Is there a gap in a qubit chain with the moves 0001 ↔ 0010 and 0101 ↔ 0110?

Each site of an infinite chain has the states |0⟩, |1⟩, and H = Σhᵢ, where hᵢ acts on 4 consecutive sites as P₁ + P₂ + P₃, with orthogonal projectors on
P₁: |0001⟩ − 3|0010⟩
P₂: |0101⟩ + 2|0110⟩
P₃: the span of |1011⟩, |1101⟩, |1110⟩
Bound Δ, the infimum of the positive spectrum over all finite defects and domain walls between zero-energy states.

All bounds are rounded outwards (lower ones down, upper ones up). The percentage width comes from the printed bounds, as does the percentage after “at least”, which is rounded down.

The moves conserve the count N(1). Up to period 3, the repeating patterns on which no term acts are 0 and 1.

Upper bounds. H maps a finite defect in such patterns only to other shapes and positions of it, and any positive level among these is at least Δ (z is the Bloch phase per step, tried at ±1). A search of hundreds of defects for low levels gave these examples:
- …111 011 000… and …111 0101 000… form a closed class, which stays in place. On it 5H = [[19,2], [2,11]]. Here the lowest level is (15 − 2√5)/5 ≤ 2.106.
- …111 000… cannot move. On it H = 1.
- …000 1 000… only hops, in steps of 1. On it 10H = 10 − 3z − 3z⁻¹. At z = 1 this is 2/5.
- …000 111… reaches more than 1000 shapes. Keeping 3, 10, 40, 200, 1000 of them, always adding the narrowest neighbour (widths up to 3, 5, 7, 9, 12), and minimizing ⟨H²⟩/⟨H⟩, which ignores zero modes, gives Δ ≤ 0.117, 0.05470, 0.0545972, 0.0545957, 0.0545956.

On 5 sites, h₁+h₂ splits the strings on which it acts into connected classes:
00001 00010 00100: [[1,−3,0], [−3,10,−3], [0,−3,9]]/10, eigenvalues 0, 7/10, 13/10
00011 00101 00110: [[1,−3,0], [−3,11,4], [0,4,8]]/10, characteristic polynomial x(50x² − 100x + 41), eigenvalues 0, (10 − 3√2)/10, (10 + 3√2)/10
01010 01100 (and 1 more with this spectrum): [[1,2], [2,4]]/5, eigenvalues 0, 1
01011 01101: [[6,2], [2,9]]/5, eigenvalues 1, 2
01110 (and 4 more with this spectrum): 1
10101 10110: [[1,2], [2,9]]/5, characteristic polynomial 5x² − 10x + 1, eigenvalues (5 − 2√5)/5, (5 + 2√5)/5
11011 (and 1 more with this spectrum): 2

On 7 sites, h₁+h₂+h₃+h₄ has these lowest classes:
the 10 strings connected to 0000011: eigenvalues 0.000329, 0.362, 0.514, 0.601, …
the 9 strings connected to 0000111: eigenvalues 0.0538, 0.539, 0.833, 1.04, …
0001111 0010111 0011011: [[1,−3,0], [−3,21,4], [0,4,28]]/10, characteristic polynomial 25x³ − 125x² + 153x − 8, eigenvalues 0.0547, 1.96, 2.99
0101001 0101010 0101100 0110001 0110010 0110100: [[2,0,0,4,0,0], [0,4,4,0,4,0], [0,4,20,0,0,4], [4,0,0,9,−3,0], [0,4,0,−3,17,0], [0,0,4,0,0,18]]/10, characteristic polynomial (x − 1)(625x⁵ − 3750x⁴ + 7625x³ − 5700x² + 882x − 4), eigenvalues 0.00468, 0.199, 1, 1.52, …
1000111 1001011 1001101: [[1,−3,0], [−3,21,4], [0,4,18]]/10, characteristic polynomial 25x³ − 100x² + 98x − 5, eigenvalues 0.0540, 1.54, 2.40
1010100 1011000: [[1,2], [2,9]]/5, characteristic polynomial 5x² − 10x + 1, eigenvalues (5 − 2√5)/5, (5 + 2√5)/5
1010101 1010110 1011001 1011010: [[2,2,2,0], [2,10,0,2], [2,0,9,0], [0,2,0,14]]/5, characteristic polynomial (x − 2)(25x³ − 125x² + 160x − 28), eigenvalues 0.207, 1.82, 2, 2.98

Lower bounds. Let εₘ be the least nonzero level of m consecutive terms with open ends. Terms more than 3 apart commute, so their products are ≥ 0, and ‖h‖ ≤ 1. Squaring the block and adding its translates, as Knabe did, then gives Δ ≥ (mεₘ − 3²)/(m − 3), which no length below makes positive. More flexibly, a semidefinite program makes Σᵢⱼhᵢhⱼ/(m − |i − j|) − γΣhᵢ/m + Y⊗1 − 1⊗Y ≥ 0 on the block, where Y acts on the excited states of m − 1 terms, within each class of strings that they connect. Over all translates Y cancels and only distant products are missing, so H² ≥ γH and Δ ≥ γ.
m | largest matrix | εₘ ≥ | in the class of | unknowns in Y | γ | seconds
4 | 10 | 0.000329 | 0000011 | 73 | fails (≈ −0.95) | 0.09
5 | 19 | 0.000329 | 10000011 | 260 | 0.05425 | 0.5
6 | 34 | 0.00005 | 010100001 | 878 | 0.0545900 | 1
7 | 65 | 0.000005 | 0101000001 | 2981 | 0.05449 | 8
8 | 120 | 0.0000006 | 01010000001 | – | not run | 0.2
9 | 228 | 0.00000007 | 010100000001 | – | not run | 0.4

What mattered at m = 6. Each version of that inequality is limited by a worst block state (uncertified), whose products at distance 0, 1, … add up to about the best γ, in units of its energy. With Y = 0 it has ≈0, ≈0, 50, 2, <1, 48% of its energy on successive terms (averaged over degenerate states), whereas Y forces equal shares.
version | % of its energy in the leading parts of h | products by distance | γ
Y = 0 | P₁: 100, the rest: <1 | 1.000, −0.059, −0.015, −1.861, ≈0, ≈0 | none
no products beyond distance 3 | P₂: 42, P₃: 31, P₁: 27 | 1.0000, −0.4527, −0.0568, −0.4482 | 0.0423
full | P₁: 53, P₃: 43, P₂: 4 | 1.0000, −0.0209, −0.9209, −0.0045, 0.0006, 0.0002 | 0.0545900

So 0.0545900 ≤ Δ ≤ 0.0545956, a width of 0.010% of the upper bound. The level ε₉ ≤ 0.00000008, with 29, 19, 27, 24, 1, <1, ≈0, ≈0, ≈0% of its energy on successive terms, lies at least 99% below Δ: the ends put it inside the bulk gap.